Exact dimer ground states of a spin-(1, 1, ½, ½) chain with two dimers per cell

Each cell n ∈ ℤ has spins aₙ, bₙ, cₙ and dₙ of lengths 1, 1, ½ and ½ (ħ = 1), in that order. With Tₙ = aₙ + bₙ and Uₙ = cₙ + dₙ,

H = D + λV, D = Σₙ [0.5 Tₙ² + 0.5 Uₙ²], V = Σₙ [aₙ₊₁·Tₙ + aₙ₊₁·Uₙ − cₙ₊₁·Uₙ].

Singlets on these dimers have energy 0. Bracket the range −λ₋ ≤ λ ≤ λ₊ in which no state is lower.

Bounds are rounded outwards (lower ones down, upper ones up), but values after ≈ are rounded to the nearest. Percentages come from the printed bounds.

If C is a spin, or a sum of spins, outside a dimer of total spin T, and has length at most ℓ, then −r T²/2 ≤ C·T ≤ ℓ T²/2, with r = 1 for ℓ = ½ and ℓ + 1 otherwise, the triplet being the worst case. H ≥ 0 as long as each dimer's term in D pays for its terms in λV.

For λ > 0, the terms of V, grouped by dimer, obey aₙ₊₁·Tₙ ≥ −2 Tₙ²/2 and aₙ₊₁·Uₙ − cₙ₊₁·Uₙ ≥ −(2 + 1/2) Uₙ²/2, so λ₊ ≥ 2/5. H is also the sum of the translates of

0.375 T₁² + 0.125 T₂² + 0.5 U₁² + λ[a₂·T₁ + a₂·U₁ − c₂·U₁],

which on a₁…c₂ first turns negative at |λ| = 0.5501 for total spin ½, 0.5501 for 3/2, 0.5982 for 5/2 and 0.7950 for 7/2 (and no sooner for any other), so λ₊ ≥ 0.55.

Any state with ⟨λV⟩ < 0 wins once |λ| > ⟨D⟩/|⟨V⟩|. Trial states that gained little or nothing are left out. As a product state that repeats every cell, couple d₁ + b₂ (spin 3/2) with a₂ to total spin ½, pointing up, so that ⟨d₁·a₂⟩ = −5/6, ⟨a₂·b₂⟩ = −5/3, ⟨dᶻ₁⟩ = 5/18, ⟨bᶻ₂⟩ = 5/9 and ⟨aᶻ₂⟩ = −1/3; point c₁ up. Per cell this has ⟨D⟩ = 11/9 and ⟨V⟩ = −79/54, so λ₊ ≤ 66/79 ≈ 0.8354. The best state of a finite run, with singlets elsewhere, gives λ₊ ≤ 0.7437 on c₁…b₃ (total spin 1) and 0.7371 on c₁…d₃ (1). Matrix-product states of bond dimension χ give λ₊ ≤ 1.6978/2.3918 ≤ 0.7099 (χ = 4), 1.5440/2.2327 ≤ 0.6916 (χ = 8) and 1.5280/2.2128 ≤ 0.6906 (χ = 16). Sharing each term among its copies in a cluster, equally or optimally, gives these lower bounds on λ₊:

best cluster tried of each length | equal shares | optimized | short of 0.6906 by | time
a₁…c₂ | 0.4999 | 0.550 | 20% | 0.08 s
c₁…b₃ | 0.4999 | 0.550 | 20% | 0.2 s
a₁…a₃ | 0.4999 | 0.617 | 11% | 1 s
d₁…a₄ | 0.4999 | 0.617 | 11% | 6 s

So 0.617 ≤ λ₊ ≤ 0.6906. The lower bound comes from the row a₁…a₃, and the upper from the state with χ = 16, by separate certificates that are not printed.

For λ < 0, the terms of −V, grouped by dimer, obey −aₙ₊₁·Tₙ ≥ −Tₙ²/2 and cₙ₊₁·Uₙ − aₙ₊₁·Uₙ ≥ −(1 + 1) Uₙ²/2, so λ₋ ≥ 1/2.

As a product state that repeats every cell, couple a₁ with b₁ to a singlet, so that ⟨a₁·b₁⟩ = −2; couple d₁ with c₂ to a singlet, so that ⟨d₁·c₂⟩ = −3/4. Per cell this has ⟨D⟩ = 3/4 and ⟨V⟩ = 3/4, so λ₋ ≤ 1. Finite runs give λ₋ ≤ 0.9463 on c₁…d₂ (total spin 1), 0.8275 on c₁…b₃ (1) and 0.7836 on c₁…d₃ (1). Matrix-product states give λ₋ ≤ 0.9173/1.3004 ≤ 0.7054 (χ = 8), 0.8430/1.2109 ≤ 0.6962 (χ = 16) and 0.8414/1.2126 ≤ 0.6939 (χ = 32). Clusters give these lower bounds on λ₋:

best cluster tried of each length | equal shares | optimized | short of 0.6939 by | time
c₁…a₃ | 0.565 | 0.626 | 9.8% | 0.06 s
c₁…b₃ | 0.555 | 0.644 | 7.2% | 0.2 s
c₁…c₃ | 0.642 | 0.658 | 5.2% | 0.6 s
b₁…c₃ | 0.642 | 0.658 | 5.2% | 7 s

So 0.658 ≤ λ₋ ≤ 0.6939. The lower bound comes from the row c₁…c₃, and the upper from the state with χ = 32, by separate certificates that are not printed.